A copper complex with 12 nuclei, in a field

An electron spin 1/2 has H = 200 Sᶻ + Σ A S·I (model values, MHz) with 1 × ⁶³Cu (I = 3/2, A = 50), 8 × ³⁵Cl (I = 3/2, A = 30), 1 × ¹⁴N (I = 1, A = 20) and 2 × ³¹P (I = 1/2, A = 15). Bound the lowest energy E at M = Sᶻ + Σ Iᶻ = −6, 0 and 8.

Bounds are rounded outwards (lower ones down, upper ones up), and the pieces' minima and the coefficients in Hψ/ψ are rounded down. Gains and percentages come from the printed bounds.

A star of bonds has no sign problem, so by Perron–Frobenius each group's total spin K is maximal in the lowest state, K = (3/2, 12, 1, 1). Give each a piece A S·K + βSᶻ − μm, with m = Sᶻ + Kᶻ. These sum to H − μM if Σβ = 200 + 3μ, and then E ≥ μM + the sum of their minima. Their lower Breit–Rabi levels are −A/4 − μm − ½√(A²(K+½)² + 2Aβm + β²), or AK/2 ± β/2 − μm in the stretched states m = ±(K+½). With μ = 0, β = (121, 0, 45, 34) gives E ≥ −108.340 − 195.000 − 35.924 − 27.054 = −366.318 at every M.

Barta's bound is E ≥ min Hψ/ψ for any ψ > 0, with the off-diagonal elements made negative. View a group as 2K qubits with n up, and take ψ = Π zⁿ. To the diagonal energy, flip-flops add −Σ|A|z(2K − n)/2 with the electron up, and −Σ|A|n/(2z) with it down.

M = −6. The basis state Sᶻ = −1/2, Kᶻ = (3/2, −5, −1, −1) gives E ≤ −(200 + 50×3/2 − 30×5 − 20×1 − 15×1)/2 = −45. With μ = −6 the minima are:
  A = 50, β = 23, at m = −1: −12.5 − 6 − ½√(100² − 2300 + 23²) ≥ −63.857
  A = 30, β = 141, at m = −9/2: −7.5 − 27 − ½√(375² − 38070 + 141²) ≥ −209.455
  A = 20, β = 10, at m = −1/2: −5 − 3 − ½√(30² − 200 + 10²) ≥ −22.143
  A = 15, β = 8, at m = −1/2: −3.75 − 3 − ½√(22.5² − 120 + 8²) ≥ −17.360
So E ≥ −63.857 − 209.455 − 22.143 − 17.360 + 36 = −276.815. With z = (1.04, 0.632, 1, 1), Hψ/ψ is at least:
  electron up, Σn = 9: −475.52 + 51n₁ + 24.48n₂ + 20n₃ + 15n₄, least at (0, 5, 2, 2): −283.12
  electron down, Σn = 10: 135 − 49.039n₁ − 38.735n₂ − 20n₃ − 15n₄, least at (3, 7, 0, 0): −283.262
So E ≥ −283.262 by Barta. Diagonalizing 72 states certifies [−235.055, −235.054], with ⟨Kᶻ⟩ ≈ (−0.29, −4.46, −0.55, −0.67).

M = 0. The basis state Sᶻ = −1/2, Kᶻ = (3/2, 1, −1, −1) gives E ≤ −(200 + 50×3/2 + 30×1 − 20×1 − 15×1)/2 = −135. With μ = −5 the minima are:
  A = 50, β = 21, at m = 0: −12.5 − ½√(100² + 21²) ≥ −63.591
  A = 30, β = 132, at m = −1/2: −7.5 − 2.5 − ½√(375² − 3960 + 132²) ≥ −206.271
  A = 20, β = 17, at m = −1/2: −5 − 2.5 − ½√(30² − 340 + 17²) ≥ −22.069
  A = 15, β = 15, at m = −1/2: −3.75 − 2.5 − ½√(22.5² − 225 + 15²) ≥ −17.500
So E ≥ −63.591 − 206.271 − 22.069 − 17.500 = −309.431. With z = (1.44, 1.44, 1, 1), Hψ/ψ is at least:
  electron up, Σn = 15: −796.4 + 61n₁ + 36.6n₂ + 20n₃ + 15n₄, least at (0, 11, 2, 2): −323.8
  electron down, Σn = 16: 135 − 42.362n₁ − 25.417n₂ − 20n₃ − 15n₄, least at (3, 13, 0, 0): −322.507
So E ≥ −323.8 by Barta. Diagonalizing 72 states certifies [−272.277, −272.276], with ⟨Kᶻ⟩ ≈ (0.32, 0.46, −0.19, −0.39).

M = 8. The basis state Sᶻ = −1/2, Kᶻ = (3/2, 9, −1, −1) gives E ≤ −(200 + 50×3/2 + 30×9 − 20×1 − 15×1)/2 = −255. With μ = −4.4 the minima are:
  A = 50, β = 26, at m = 1: −12.5 + 4.4 − ½√(100² + 2600 + 26²) ≥ −65.711
  A = 30, β = 130, at m = 9/2: −7.5 + 19.8 − ½√(375² + 35100 + 130²) ≥ −207.146
  A = 20, β = 14.8, at m = 1/2: −5 + 2.2 − ½√(30² + 296 + 14.8²) ≥ −21.609
  A = 15, β = 16, at m = 1/2: −3.75 + 2.2 − ½√(22.5² + 240 + 16²) ≥ −17.380
So E ≥ −65.711 − 207.146 − 21.609 − 17.380 − 35.2 = −347.046. With z = (2.4, 4.7, 1.2, 1), Hψ/ψ is at least:
  electron up, Σn = 23: −2046 + 85n₁ + 85.5n₂ + 22n₃ + 15n₄, least at (3, 16, 2, 2): −349
  electron down, Σn = 24: 135 − 35.417n₁ − 18.192n₂ − 18.334n₃ − 15n₄, least at (3, 19, 2, 0): −353.567
So E ≥ −353.567 by Barta. Diagonalizing 72 states certifies [−314.427, −314.426], with ⟨Kᶻ⟩ ≈ (1.01, 6.84, 0.39, 0.14).

Each bound's distance from the upper end of E's enclosure, relative to that end's gain below the basis state. The last two bounds optimize a log ψ that is quadratic in the n's:
M | gain | pieces | Barta | quadratic, lower | quadratic, upper
−6 | 190.054 | 22% | 25% | −235.119 (0.034%) | −235.054 (<0.01%)
0 | 137.276 | 27% | 38% | −272.75 (0.35%) | −272.275 (<0.01%)
8 | 59.426 | 55% | 66% | −315.85 (2.4%) | −314.422 (<0.01%)